Frustrating spins 1/2 and 2 on an edge-capped tetrahedron

Sites 1, 2, 3, 4 have spin s = 2; site 5 has spin s = 1/2. H = Σ J Sᵢ·Sⱼ over 8 bonds:
J = 4 on 1–5, 2–5
J = 1 on 1–4, 2–4, 3–4
J = x on 1–2, 1–3, 2–3
As x rises from 0, bound the first point x* at which the ground state's total spin changes.

Bounds are rounded outwards (lower ones down, upper ones up), and the intercepts and slopes of the states' lines are rounded up. Percentages come from the printed bounds.

Write H = A + xB. For x ≤ 0, Lieb–Mattis applies to the sublattices {1,2,3} and {4,5}, of spins 3×2 = 6 and 2 + 1/2 = 5/2, so S = 7/2. Let E be the lowest energy with S = 7/2, and F that of the other 8 sectors. Certified diagonalization (<0.1 s) gives, at x = 0:
S | multiplets | energy ≥ | slope ⟨B⟩ ≤
1/2 | 17 | −17.848 | −3.183
3/2 | 28 | −19.839 | 0.722
5/2 | 33 | −21.874 | 5.723
7/2 | 32 | −23.932 | 11.817
9/2 | 25 | −19.166 | 11.800
11/2 | 16 | −13.324 | 11.780
13/2 | 9 | −6.390 | 11.757
The 2 sectors left out have energy ≥ 1.660.

Split B into solvable pieces, with S(…) summing spins:
  0.5 S(1,2,3)² ≥ 0
Subtract the squares' s(s+1) terms, 1.5×6 = 9. So B ≥ −9. By Weyl, F ≥ −21.874 − 9x while E's state at x = 0 gives E ≤ −23.931 + 11.817x, so x* ≥ 2.057/20.817 ≥ 0.0988.

E and F are concave, so they lie above their chords and below their states' lines ⟨A⟩ + x⟨B⟩. The spin holds while one of E's lines is under F's chords, and has changed once one of F's lines is under E's chords. A coarse scan first finds the spin changed at x = 0.5, so start there.
x = 0.5: E ≥ −18.042 with line −23.906 + 11.73x, and F ≥ −19.499 (S = 3/2) with line −19.807 + 0.619x.
  −23.906 + 11.73x minus F's chord is −2.032 at 0 and 1.458 at 0.5, so x* ≥ 0.5×2.032/3.49 ≥ 0.291.
  S = 5/2's line from x = 0, −21.873 + 5.723x, minus E's chord is 2.059 at 0 and −0.9695 at 0.5, so x* ≤ 0.5×2.059/3.0285 ≤ 0.340.
x = 0.32: E ≥ −20.157 with line −23.923 + 11.771x, and F ≥ −20.052 (S = 5/2) with line −21.863 + 5.664x.
  [0, 0.32] is safe: at worst, at 0.32, −20.156 < −20.052.
  −23.923 + 11.771x minus F's chord is −0.10428 at 0.32 and 1.4615 at 0.5, so x* ≥ 0.32 + 0.18×0.10428/1.56578 ≥ 0.3319.
  −21.863 + 5.664x minus E's chord is 0.10648 at 0.32 and −0.989 at 0.5, so x* ≤ 0.32 + 0.18×0.10648/1.09548 ≤ 0.3375.
x = 0.34: E ≥ −19.9213 with line −23.9218 + 11.7668x, and F ≥ −19.9381 (S = 5/2) with line −21.862 + 5.6589x.
  −23.9218 + 11.7668x minus F's chord is −0.104424 at 0.32 and 0.017012 at 0.34, so x* ≥ 0.32 + 0.02×0.104424/0.121436 ≥ 0.3371.
  −21.862 + 5.6589x minus E's chord is 0.105848 at 0.32 and −0.016674 at 0.34, so x* ≤ 0.32 + 0.02×0.105848/0.122522 ≤ 0.3373.

So 0.3371 ≤ x* ≤ 0.3373. The width is 0.059% of the lower end, and Weyl's bound reached 29% of that end. To first order in x, S = 5/2 would cross at (−21.874 + 23.932)/(11.817 − 5.723) ≈ 0.338. Classical spins start to cant near 0.333. Further diagonalization finds a ground state with S = 5/2 at x = 0.338; S = 3/2 at x = 0.5; S = 1/2 at x = 1, 1.5 and 2; S = 3/2 at x = 3, 5 and 10.